Partition function of an Ising spin glass on a random cubic graph

Spins σ = ±1 on sites a to p have H = −ΣJσσ′ over 24 bonds.
J = 1: af, bf, bm, cl, jm, op
J = −1: ak, be, ck, dj, ej, fk, gh, hi, hn, lo, np
J = 3: ae, cd, gn, mo
J = −3: dg, il, ip
Bound ln Z at kT = 4.

Bounds are rounded outwards (lower ones down, upper ones up), and the gaps between them come from the printed numbers.

As a trial state, keep only the tree ae, ak, bm, cd, ck, dg, ej, fk, gn, hn, il, ip, jm, mo, np. Correlations multiply along it, with t₁ = tanh(1/4) = 0.2449 and t₃ = tanh(3/4) = 0.6351, so the other bonds' J⟨σσ⟩ are: af via k, t₁²; be via mj, t₁³; bf via mjeak, −t₁⁵t₃; cl via dgnpi, t₁t₃⁵; dj via ckae, t₁³t₃²; gh via n, t₁t₃; hi via np, t₁²t₃; lo via ipngdckaejm, t₁⁵t₃⁷; op via mjeakcdgn, −t₁⁵t₃⁵. Gibbs–Bogoliubov adds (t₁² + t₁t₃ + t₁³ + t₁²t₃ + t₁³t₃² − t₁⁵t₃ + t₁t₃⁵ − t₁⁵t₃⁵ + t₁⁵t₃⁷)/T to 16 ln 2 + 7 ln cosh(3/4) + 8 ln cosh(1/4), so ln Z ≥ 13.220. Retuning the tree's correlations gives 13.252, with hn moving most, to −0.45.

If a random tree contains each bond with probability ρ, then H is the mean of tree models with couplings J/ρ, and convexity bounds ln Z from above. With the two trees
ae, ak, bf, bm, cd, dg, dj, ej, gn, hn, il, ip, mo, np, op
ae, af, be, cd, ck, cl, fk, gh, gn, hi, il, ip, jm, lo, mo
equally likely, ln Z ≤ 16 ln 2 + 6 ln cosh(3/4) + (17/2) ln cosh(1/2) + (1/2) ln cosh(3/2) ≤ 14.089. Weighting all spanning trees by Π|J| makes ρ = |J| times the effective resistance: it runs from about 0.45 on hn to about 0.87 on mo. The unrounded values give 14.180.

Any n sites can hold Σρ ≤ n − 1, and within that limit the best ρ evens out |J|/ρ. Taking the densest part each time, and then contracting it, gives cd, dg, gn, with Σ|J| = 9 for three tree bonds; then il, ip, with Σ|J| = 6 for two tree bonds; then ae, with Σ|J| = 3 for one tree bond; then mo, with Σ|J| = 3 for one tree bond; then cl, gh, hi, hn, np, with Σ|J| = 5 for two tree bonds; then the rest, with Σ|J| = 12 for six tree bonds. So ln Z ≤ 16 ln 2 + 7 ln cosh(3/4) + 2 ln cosh(5/8) + 6 ln cosh(1/2) ≤ 13.987, whatever the signs.

Splitting Z by the relative signs of some spins merges them into one, which feels the sum of their fields. Each line bounds one branch's ln Z with its own best ρ, after any constant ΣJσσ′/T among the merged spins.
l = p: field c − 6i − n; 15 ln 2 + ln cosh(3/2) + 5 ln cosh(3/4) + 2 ln cosh(5/8) + 6 ln cosh(5/12) ≤ 13.4180
l = −p: field c + n − 2o; 15 ln 2 + 5 ln cosh(3/4) + 8 ln cosh(1/2) + ln cosh(1/4) ≤ 12.6804
l = p = h: field c − g − 7i − 2n; 14 ln 2 + ln cosh(7/4) + 4 ln cosh(13/16) + 2 ln cosh(3/4) + 6 ln cosh(5/12) ≤ 13.011
l = p = −h: field c + g − 5i; 14 ln 2 + ln cosh(5/4) + 5 ln cosh(3/4) + ln cosh(1/2) + 6 ln cosh(5/12) ≤ 12.258
l = −p = h: field c − g − i − 2o; 14 ln 2 + 5 ln cosh(3/4) + 7 ln cosh(1/2) + ln cosh(1/4) ≤ 11.868
l = −p = −h: field c + g + i + 2n − 2o; 14 ln 2 + 4 ln cosh(13/16) + 2 ln cosh(3/4) + 6 ln cosh(1/2) + ln cosh(1/4) ≤ 12.169
The table sums Z over these branches and those of further splits, giving each its own retuned tree for the lower bound. The spins are picked greedily for the upper bound, in an untimed search. Gaps are relative to ln Z − 16 ln 2, which by enumeration is 2.380.
spins merged | ln Z ≥ | ln Z ≤ | gap | time
lp | 13.300 | 13.809 | 21% | 0.2 s
lph | 13.319 | 13.809 | 21% | 0.3 s
lphd | 13.336 | 13.784 | 19% | 0.5 s
lphdg | 13.356 | 13.690 | 14% | 1 s
lphdgm | 13.379 | 13.660 | 12% | 2 s
lphdgme | 13.416 | 13.636 | 9.2% | 3 s
lphdgmek | 13.447 | 13.581 | 5.6% | 4 s

Of two rings of 3 bonds, none is frustrated; of four rings of 4 bonds, aebf and ilop are frustrated. Enumeration gives the levels −34 (×2), −32 (×6), −30 (×12), −28 (×38), … and ln Z = 13.470. Bethe's choice ρ = 1 gives 13.424, which the bounds already show to be too low. At other temperatures, without branching, ln Z is bounded as follows.
T | tree ≥ | exact | reweighted ≤
16 | 11.22 | 11.25 | 11.29
8 | 11.64 | 11.71 | 11.86
2 | 19.14 | 19.45 | 20.96
1 | 35.06 | 35.15 | 38.84